Pairing of 7 active neutrons in the orbits above ⁹⁰Zr: quasi-spin bounds

Above a frozen core, the model keeps five levels (d5/2, s1/2, d3/2, g7/2, h11/2) at ε = 0, 1.2, 2, 2.2, 2.9 MeV, with room for 3, 1, 2, 4, 6 time-reversed pairs. Of the 7 neutrons, one in d5/2 stays unpaired (seniority 1), and its fixed energy 0 is left out. With p_j pairs in level j, and S₊ = Σ S_j₊ creating a pair in any state,
H = 2.4 p₂ + 4 p₃ + 4.4 p₄ + 5.8 p₅ − G S₊S₋, G = 0.1 MeV.
Bound the lowest energy E in this sector.

Bounds are rounded outwards (lower ones down, upper ones up), and the terms that go into them to the safe side. Gaps come from the printed numbers, unless stated otherwise.

Blocking leaves Ω = 2, 1, 2, 4, 6 places for 3 pairs. The levels are quasi-spins 1, 1/2, 1, 2, 3, with S_j₊S_j₋ = p_j(Ω_j − p_j + 1). The Fermi sea p = (2, 1, 0, 0, 0) gives E ≤ 2.4 − 0.1·(2·1 + 1·1) = 2.1. The total quasi-spin is ≤ 15/2, so its Casimir gives S₊S₋ ≤ 3·13 = 39 and E ≥ 2.4 − 0.1·39 = −1.5. The state φ that attains 39 fills each level to 1/5, and has energy (1/5)·62.8 − 3.9 ≤ 8.6600.

Schur complement. The state φ draws 3 of 15 places without replacement, so its energy variance is (3·12/14)·[317.04/15 − (62.8/15)²] ≤ 9.27726. Orthogonal to φ the quasi-spin is ≤ 13/2, so S₊S₋ ≤ 2·12 and H ≥ 2.4 − 0.1·24 = 0. The lower root of (8.66 − E)(0 − E) = 9.27726 gives E ≥ −0.9640.

Cauchy–Schwarz. With weights w = 0.36, 0.223, 0.098, 0.163, 0.156 of sum 1, S₊S₋ ≤ Σ S_j₊S_j₋/w_j, so H ≥ Σ f_j(p_j) with convex f_j:
f₁ = −(0.1/0.36) p(3 − p), increments −0.5556, 0
f₂ = 2.4 p − (0.1/0.223) p(2 − p), increments 1.9516
f₃ = 4 p − (0.1/0.098) p(3 − p), increments 1.9592, 4.0000
f₄ = 4.4 p − (0.1/0.163) p(5 − p), increments 1.9460, 3.1730, 4.4000, 5.6270
f₅ = 5.8 p − (0.1/0.156) p(7 − p), increments 1.9538, 3.2359, 4.5179, 5.8000, 7.0821, 8.3641
The 3 smallest increments end at 1.9460 (next: 1.9516) and give p = (2, 0, 0, 1, 0), so E ≥ −0.55556 + 0 + 0 + 1.94601 + 0 ≥ 1.3904.

Barta. No off-diagonal element of H is positive, so E is at least the least local energy Hψ/ψ of any ψ > 0. With the amplitude Π x_j^p_j on each placement of the 3 pairs, Hψ/ψ = Σ 2ε_j p_j − G[3 + (Σ p_j/x_j)(Σ (Ω_j − p_j) x_j)]. For x = 1, 0.7697, 0.1045, 0.09409, 0.06975, the five lowest of the 28 fillings p and the highest are
(0, 0, 0, 3, 0): 13.2 − 0.1·(3 + 31.88437·3.49129) ≥ 1.7682
(2, 1, 0, 0, 0): 2.4 − 0.1·(3 + 3.29921·1.00386) ≥ 1.7688
(2, 0, 1, 0, 0): 4 − 0.1·(3 + 11.56938·1.66906) ≥ 1.7690
(0, 0, 2, 1, 0): 12.4 − 0.1·(3 + 29.76688·3.47047) ≥ 1.7694
(0, 0, 0, 0, 3): 17.4 − 0.1·(3 + 43.01076·3.56431) ≥ 1.7696
(0, 1, 0, 0, 2): 14 − 0.1·(3 + 29.97305·2.86436) ≥ 5.1146
So E ≥ 1.7682.

Pair vibrations (RPA). Close the lowest level, with two pairs and energy 0. Let b = S_j₋/√Ω_j above and S_j₊/√Ω_j below. Then b†b is at most the number of excitations and [b, b†] ≤ 1, so Bogoliubov's sum of squares for true bosons, if stable, still bounds H from below. The modes solve
2/z + 1/(2.4 − z) + 2/(4 − z) + 4/(4.4 − z) + 6/(5.8 − z) = 1/0.1.
At z = 2.17904 the left side is at most 0.91784 + 4.52571 + 1.09833 + 1.80103 + 1.65702 < 1/0.1, so this chemical potential is stable, and the root below that is ≤ 0.28878. Its shift from the closed level gives the zero-point energy, and the extra pair counts at the chemical potential, so E ≥ 0 + 2.17904 − (0.28878 − 0) ≥ 1.8902.

The projected BCS state (S₁₊ + 0.38 S₂₊ + 0.041 S₃₊ + 0.035 S₄₊ + 0.023 S₅₊)³|blocked⟩/3! has a squared norm of about 0.159, the t³ coefficient of (1 + t)² (1 + 0.1444 t) (1 + 0.001681 t)² (1 + 0.001225 t)⁴ (1 + 0.000529 t)⁶. It has ⟨p⟩ ≈ 1.98, 0.927, 0.0276, 0.0403, 0.0262 and, from unrounded values, Σ 2ε_j⟨p_j⟩ ≤ 2.665608 and ⟨S₊S₋⟩ ≥ 7.26925, so E ≤ 2.665608 − 0.1·7.26925 ≤ 1.93869. Barta's least and greatest local energies Hψ/ψ for a converged ψ > 0 (28 components, 10 ms) give 1.93540 ≤ E ≤ 1.93541, with ⟨p⟩ ≈ 1.98, 0.926, 0.0299, 0.0413, 0.0251. That upper bound is a gain of 0.16459 MeV on the sea, of which this projected state misses 2.0%.

The column G = 0.1 gives the gap from each lower bound above to 1.93541, as a share of that gain. The other two use their own gains, and retuned, unrounded bounds.
method | G = 0.025 | G = 0.1 | G = 0.4 | time
Casimir | 12997% | 2087% | 133% | <1 ms
Schur | 20210% | 1762% | 62% | <1 ms
Cauchy–Schwarz | 1222% | 331% | 43% | 50 ms
Barta | 154% | 102% | 6.4% | 40 ms
bosons | 2.2% | 27% | 51% | 70 ms